Three polarized electrons on a sphere around a monopole

Three polarized electrons move on a continuous sphere of radius R = 3 bohr, pierced evenly by eight flux quanta (all Landau levels, no Zeeman term). In units of R and ħ²/mR², and with kinetic momenta π, H = Σ½πᵢ² + ΣV over three pairs, with V = 3/r along the chord r. E is the lowest level with L = 7.

Bounds are rounded outwards (lower ones down, upper ones up). Gaps come from the printed numbers.

Shells l = 4, 5, 6, 7, … have energies 2, 7, 13, 20, … This symmetry first occurs in the configuration (4)³, and has 1, 3, 4, 4, 1, 9, 4, … multiplets at kinetic energies 6, 11, 16, 17, 21, 22, 24, … So r ≤ 2 gives E ≥ 6 + 3 × 1.5 = 10.5.

In Legendre polynomials 1/r = ΣPₖ and r = 4/3 − (4/5)P₁ − (4/21)P₂ − (4/45)P₃ − (4/77)P₄ − … By exchange symmetry and angular momentum J, that state and the first of some other symmetries have these numbers of pairs.
pair | J | ⟨1/r⟩ = ⟨P₀⟩ + ⟨P₁⟩ + … | ⟨r⟩ | L = 7 | L = 6 | L = 5 | L = 4
(4)², antisymmetric | 1 | 1 − 19/25 + 119/275 − 49/275 + 7/143 + … = 228/425 | 3024/1615 | 0 | 0 | 13/15 | 11/30
(4)², antisymmetric | 3 | 1 − 14/25 + 334/3025 + 191/3025 − 73/1573 + … ≈ 0.57654 | 1.7568 | 85/99 | 4/11 | 14/55 | 686/495
(4)², antisymmetric | 5 | 1 − 1/5 − 133/605 + 49/605 + 581/20449 + … ≈ 0.67882 | 1.5269 | 64/117 | 25/13 | 10/13 | 5/18
(4)², antisymmetric | 7 | 1 + 8/25 − 392/3025 − 392/3025 − 784/20449 + … ≈ 1.0171 | 1.1157 | 228/143 | 102/143 | 476/429 | 32/33
For L = 7, first order is 6 + 3 × (0.4950 + 0.3713 + 1.6217), so E ≤ 13.464. Bazley's V ≥ Π(ΠV⁻¹Π)⁻¹Π, with Π projecting on this configuration, puts 1/⟨r⟩ for ⟨1/r⟩, giving 6 + 3 × (0.4887 + 0.3582 + 1.4291) ≈ 12.828, but the untouched levels start at 11, so only that much is proved.

Projecting V + c on all products under a kinetic cut leaves the others above cut − 3c. For example 1/(V + 15.9) ≈ 0.0538 − 0.00651P₁ − 0.00504P₂ − 0.00406P₃ − … Against Rayleigh–Ritz there, relative to the Coulomb shift 7.18:
cut | multiplets | c | lower | upper | gap | time
17 | 8 | 1.2 | 13.134 | 13.219 | 1.2% | 20 ms
24 | 22 | 3.6 | 13.165 | 13.193 | 0.39% | 40 ms
33 | 49 | 6.6 | 13.174 | 13.188 | 0.19% | 0.10 s
43 | 103 | 9.9 | 13.1788 | 13.1858 | 0.097% | 0.27 s
61 | 224 | 15.9 | 13.1814 | 13.1845 | 0.043% | 1.8 s
At the last cut c = 0 would give 13.1769. Altogether 13.1814 ≤ E ≤ 13.1845. In the trial state's main configurations, the projected (and trial) state has weight 0.960 (0.960) in (4)³, 0.034 (0.034) in (4)²(5), 0.004 (0.004) in (4)(5)² and 0.001 (0.001) in (4)²(6), and its pairs average P₁ ≈ −0.103 (−0.103), P₂ ≈ −0.077 (−0.077) and P₃ ≈ −0.048 (−0.048).

The same method encloses those other symmetries' lowest levels.
symmetry | first in | first order | lowest level | against E
L = 6 | (4)³ | 6 + 3 × (0.2097 + 1.3054 + 0.7255) ≈ 12.722 | [12.5318, 12.5341] | 0.6473 to 0.6527 below
L = 5 | (4)³ | 6 + 3 × (0.4649 + 0.1468 + 0.5222 + 1.1285) ≈ 12.787 | [12.5904, 12.5943] | 0.5871 to 0.5941 below
L = 4 | (4)³ | 6 + 3 × (0.1967 + 0.7990 + 0.1886 + 0.9863) ≈ 12.512 | [12.3316, 12.3353] | 0.8461 to 0.8529 below